Band minimum with Rashba spin–orbit coupling, in a rectangular lattice with plane group p2gg

A spin-½ particle in the infinite plane has H = p² + 0.3 p₁σy − 0.3 p₂σx + V, where p₁ and p₂ are the components of −i∇ along ∇x and across it (on the side of ∇y), and

V = −2 C₁ + 1.5 C₂
C₁ = sin x sin 2y
C₂ = sin 2x sin y

The coordinates are the phases bᵢ·r of the cell's reciprocal basis, so ∇² = ∂x² + 0.75∂y², with energies in units of ħ²b₁²/2m. Reciprocal vectors G = (h, j) have integer entries, and |G|² = h² + 0.75j². Bound its least energy E₁ over all Bloch vectors.

Bounds are rounded outwards (lower ones down, upper ones up), and squared distances are rounded up. Percentages come from the printed numbers.

Term by term V ≥ −(2×1 + 1.5×1) = −3.5, and subdividing the cell proves V ≥ v = −2.71. First bound E₀, the least energy of p² + V, whose eigenfunction is positive and so fully symmetric.

function | t = p² | mean square
f₁ = 1 | 0 | 1
f₂ = cos x cos y | 1.75 | 1/4
f₃ = cos 2x | 4 | 1/2
f₄ = sin x sin 2y | 4 | 1/4
f₅ = sin 2x sin y | 4.75 | 1/4
f₆ = cos x cos 3y | 7.75 | 1/4
f₇ = cos 3x cos y | 9.75 | 1/4
f₈ = cos 4y | 12 | 1/2
f₉ = cos 3x cos 3y | 15.75 | 1/4
f₁₀ = cos 2x cos 4y | 16 | 1/4

C₁f₁ = f₄
C₂f₁ = f₅
Vf₁ = −2 f₄ + 1.5 f₅
C₁f₄ = (1/4) f₁ − (1/4) f₃ − (1/4) f₈ + (1/4) f₁₀
C₂f₄ = (1/4) f₂ − (1/4) f₆ − (1/4) f₇ + (1/4) f₉
Vf₄ = −0.5 f₁ + 0.375 f₂ + 0.5 f₃ − 0.375 f₆ − 0.375 f₇ + 0.5 f₈ + 0.375 f₉ − 0.5 f₁₀

Orthogonal to f₁ and f₄, p² + V ≥ t + v ≥ 1.75 − 2.71 = −0.96. So E = −1.001 is a lower bound if the Schur complement of p² + V − E on f₁ and f₄ is nonnegative. Each other function lowers that by at most the product of its couplings over t + v − E, which leaves [[a, b], [b, c]], with
a = 1.001 − 0.5625/3.041 ≥ 0.816
c = 1.25025 − (9/256)/0.041 − 0.125/2.291 − (9/256)/6.041 − (9/256)/8.041 − 0.125/10.291 − (9/256)/14.041 − 0.0625/14.291 ≥ 0.309
b = −0.5
As a > 0 and ac ≥ b², E₀ ≥ −1.001. From above, f₁ + u f₄ has energy (−u + u²)/(1 + 0.25 u²), and u = 0.47 gives E₀ ≤ −0.236. More functions give −0.37221 ≤ E₀ ≤ −0.37220.

Without V the least energy is min [p² − 0.3 |p|] = −0.0225, so E₁ ≥ −2.7325. Multiplying the minimizing spinor plane wave by that eigenfunction gives E₁ ≤ E₀ − 0.0225 ≤ −0.3947. Completing squares, H = (p₁ + 0.15σy)² + (p₂ − 0.15σx)² − 0.045 + V. A gauge field, even a matrix one, can't bring the kinetic energy below that of the spinor's modulus, so this diamagnetic inequality gives E₁ ≥ E₀ − 0.045 ≥ −0.4173. Or give a share s of p² to the spin terms and the rest to V, and add the two parts' least energies. These rows include the best of s = 0.1, 0.2, …, 0.9:

s | spin part ≥ | lattice part ≥ | E₁ ≥
0.2 | −0.1125 | −0.4646 | −0.5771
0.4 | −0.0563 | −0.6114 | −0.6677

V's symmetries, with the spin turned to match, and time reversal leave 1/4 of the zone, a quadrilateral with corners Γ = (0, 0), Y = (0, 1/2), X = (1/2, 0) and S = (1/2, 1/2). Keep 222 spinor waves, and use H ≥ p² − 0.3 |p| − 2.71 on the rest, with |p| ≥ |G| − max |k|, in a Schur complement at energy 0.5, to get a lower matrix. Cut the domain into cells, and let μ be the lower matrix's least eigenvalue at k, which is at most the lowest band there. For any point c, μ − |k − c|² is concave in k, so its least value at the corners bounds the whole cell. With rounded entries, eight triangles give E₁ ≥ −0.4052:

corners | μ there | c | squared distance to c | least difference
Γ, (0, 1/4), (1/8, 1/8) | −0.3808, −0.3952, −0.3988 | (0.06, 0.16) | 0.0228, 0.0097, 0.0052 | −0.4049
Γ, (1/4, 0), (1/8, 1/8) | −0.3808, −0.3913, −0.3988 | (0.15, 0.05) | 0.0244, 0.0119, 0.0049 | −0.4052
(0, 1/4), Y, (1/4, 1/4) | −0.3952, −0.3369, −0.3727 | (0.08, 0.25) | 0.0064, 0.0533, 0.0289 | −0.4016
(1/8, 1/8), (0, 1/4), (1/4, 1/4) | −0.3988, −0.3952, −0.3727 | (0.08, 0.19) | 0.0052, 0.0091, 0.0316 | −0.4043
(1/8, 1/8), (1/4, 0), (1/4, 1/4) | −0.3988, −0.3913, −0.3727 | (0.17, 0.08) | 0.0036, 0.0112, 0.0281 | −0.4025
(1/4, 0), X, (1/4, 1/4) | −0.3913, −0.3008, −0.3727 | (0.25, 0.08) | 0.0048, 0.0673, 0.0217 | −0.3961
(1/4, 1/4), Y, S | −0.3727, −0.3369, −0.2019 | (0.17, 0.33) | 0.0112, 0.0506, 0.1306 | −0.3875
(1/4, 1/4), X, S | −0.3727, −0.3008, −0.2019 | (0.29, 0.21) | 0.0028, 0.0772, 0.1072 | −0.3780

Ritz's value at about (0.150, 0), found by the bisection below, gives E₁ ≤ −0.399392. The slack is the distance to the best upper bound, as a share of E₀ − E₁ ≈ 0.0272. Now bisect the worst cell repeatedly, each half keeping its parent's bound if that is better. Here the corner values and distances aren't rounded.

method | E₁ ≥ | slack | time
diamagnetic | −0.4173 | 66% | –
sharing, s = 0.2 | −0.5771 | 653% | –
two triangles | −0.4215 | 81% | 0.1 s
eight triangles | −0.4043 | 18% | 0.6 s
30 triangles | −0.40003 | 2.3% | 2.3 s
120 triangles | −0.399399 | 0.026% | 11 s

So −0.399399 ≤ E₁ ≤ −0.399392. At Γ the band is at least −0.3808, so the minimum isn't there. The spin terms gain between 1.20 and 1.21 times what they do without V. At other couplings:

spin–orbit terms times | E₀ − E₁ | without V | a near-best k
0.5 | [0.0067, 0.0068] | 0.0056 | (0.08, 0)
1 | [0.0271, 0.0272] | 0.0225 | (0.15, 0)
1.5 | [0.0614, 0.0615] | 0.0506 | (0.23, 0)